Anticommuting sets for the transverse-field Ising model on an infinite chain of linked squares

Each site has a spin ½ with Pauli matrices X, Y, Z, and a string is a product of these. H is the sum of h over all shifts of the site numbers by multiples of 4. Enclose the ground-state energy per cell, e₀, for
  (a) h = −2Z₁Z₂ − 2Z₁Z₃ − Z₂Z₄ − Z₃Z₄ − 2Z₄Z₅ − X₁ − 5X₂ − 5X₃ − X₄
  (b) h = −Z₁Z₂ + Z₁Z₃ + Z₂Z₄ − 2Z₃Z₄ − Z₄Z₅ − 5X₁ − 2X₂ − 5X₃ − 4X₄

Bounds are rounded outwards (lower ones down, upper ones up). Percentages come from the rounded numbers as printed.

(a) Giving each term its own lowest eigenvalue, e₀ ≥ −20. After averaging the state over shifts, a string and its shifts have the same mean. These terms anticommute:
  Z₁Z₂ with X₁, X₂
  Z₁Z₃ with X₁, X₃
  Z₂Z₄ with X₂, X₄
  Z₃Z₄ with X₃, X₄
  Z₄Z₅ with X₄, X₅
A sum Σ aP of mutually anticommuting strings squares to Σ a², so it is at least −√(Σ a²). Splitting the terms into such groups,
  −5X₂ − 2Z₁Z₂ ≥ −√(25 + 4) = −√29
  −5X₃ − 2Z₁Z₃ ≥ −√(25 + 4) = −√29
  −X₄ − Z₂Z₄ ≥ −√(1 + 1) = −√2
  −X₅ − 2Z₄Z₅ ≥ −√(1 + 4) = −√5
  −Z₃Z₄ ≥ −1
and e₀ ≥ −1 − √2 − √5 − 2√29 ≥ −15.4207.

Putting a = ⟨P⟩ gives Σ⟨P⟩² ≤ 1 on any such set. These inequalities can be added with weights, even where the sets overlap. The weighted sets
  6 × {Z₁Z₂, X₂}
  6 × {Z₁Z₃, X₃}
  3 × {Z₂Z₄, X₂}
  3 × {Z₃Z₄, X₃}
  2 × {Z₄Z₅, X₄}
  2 × {Z₄Z₅, X₅}
add up to 6⟨Z₁Z₂⟩² + 6⟨Z₁Z₃⟩² + 3⟨Z₂Z₄⟩² + 3⟨Z₃Z₄⟩² + 4⟨Z₄Z₅⟩² + 2⟨X₁⟩² + 9⟨X₂⟩² + 9⟨X₃⟩² + 2⟨X₄⟩² ≤ 22. By Cauchy–Schwarz, with each squared coupling divided by its coefficient in that sum,
  ⟨h⟩² ≤ 22·(4/6 + 4/6 + 1/3 + 1/3 + 4/4 + 1/2 + 25/9 + 25/9 + 1/2) = 1892/9,
so e₀ ≥ −14.4991.

For an upper bound, take these blocks side by side (unnormalized, with Z = 1 on ↑), repeated every four sites:
  7|↑↑⟩ + 4|↑↓⟩ + |↓↑⟩ + |↓↓⟩ on sites 1 and 3, with ⟨X₁⟩ = 22/67, ⟨Z₁⟩ = 63/67, ⟨X₃⟩ = 58/67, ⟨Z₃⟩ = ⟨Z₁Z₃⟩ = 33/67
  7|↑↑⟩ + |↑↓⟩ + 4|↓↑⟩ + |↓↓⟩ on sites 2 and 4, with ⟨X₂⟩ = 58/67, ⟨Z₂⟩ = ⟨Z₂Z₄⟩ = 33/67, ⟨X₄⟩ = 22/67, ⟨Z₄⟩ = 63/67
A term's mean is the product of its parts' means in the blocks. This gives ⟨h⟩ = −2·(63/67)·(33/67) − 2·(33/67) − 33/67 − (33/67)·(63/67) − 2·(63/67)·(63/67) − 22/67 − 5·(58/67) − 5·(58/67) − 22/67 ≤ −13.9487.

Hence −14.4991 ≤ e₀ ≤ −13.9487, a gap of 3.9% of the trial energy's depth below the spectrum's mean (at 0). A ring of 12 sites gives −14.021 (uncertified).

(b) Term by term, e₀ ≥ −22. Grouping the terms,
  −5X₁ − Z₁Z₂ ≥ −√(25 + 1) = −√26
  −2X₂ + Z₂Z₄ ≥ −√(4 + 1) = −√5
  −5X₃ − 2Z₃Z₄ ≥ −√(25 + 4) = −√29
  −4X₄ − Z₄Z₅ ≥ −√(16 + 1) = −√17
  Z₁Z₃ ≥ −1
and e₀ ≥ −1 − √5 − √17 − √26 − √29 ≥ −17.8434.

The weighted sets
  4 × {Z₁Z₂, X₁}
  3 × {Z₁Z₃, X₁}
  1 × {Z₁Z₃, X₃}
  3 × {Z₂Z₄, X₂}
  1 × {Z₂Z₄, X₄}
  7 × {Z₃Z₄, X₃}
  1 × {Z₃Z₄, X₄}
  4 × {Z₄Z₅, X₄}
add up to 4⟨Z₁Z₂⟩² + 4⟨Z₁Z₃⟩² + 4⟨Z₂Z₄⟩² + 8⟨Z₃Z₄⟩² + 4⟨Z₄Z₅⟩² + 7⟨X₁⟩² + 3⟨X₂⟩² + 8⟨X₃⟩² + 6⟨X₄⟩² ≤ 24. By Cauchy–Schwarz,
  ⟨h⟩² ≤ 24·(1/4 + 1/4 + 1/4 + 4/8 + 1/4 + 25/7 + 4/3 + 25/8 + 16/6) = 2049/7,
so e₀ ≥ −17.1089.

For an upper bound, take these blocks side by side, repeated every four sites:
  6|↑↑⟩ + 5|↑↓⟩ + 5|↓↑⟩ + 6|↓↓⟩ on sites 1 and 2, with ⟨X₁⟩ = ⟨X₂⟩ = 60/61, ⟨Z₁⟩ = ⟨Z₂⟩ = 0, ⟨Z₁Z₂⟩ = 11/61
  5|↑↑⟩ + 4|↑↓⟩ + 4|↓↑⟩ + 5|↓↓⟩ on sites 3 and 4, with ⟨X₃⟩ = ⟨X₄⟩ = 40/41, ⟨Z₃⟩ = ⟨Z₄⟩ = 0, ⟨Z₃Z₄⟩ = 9/41
This gives ⟨h⟩ = −11/61 − 2·(9/41) − 5·(60/61) − 2·(60/61) − 5·(40/41) − 4·(40/41) ≤ −16.2850.

Hence −17.1089 ≤ e₀ ≤ −16.2850, a gap of 5.1% of the trial energy's depth below the spectrum's mean (at 0). A ring of 12 sites gives −16.498.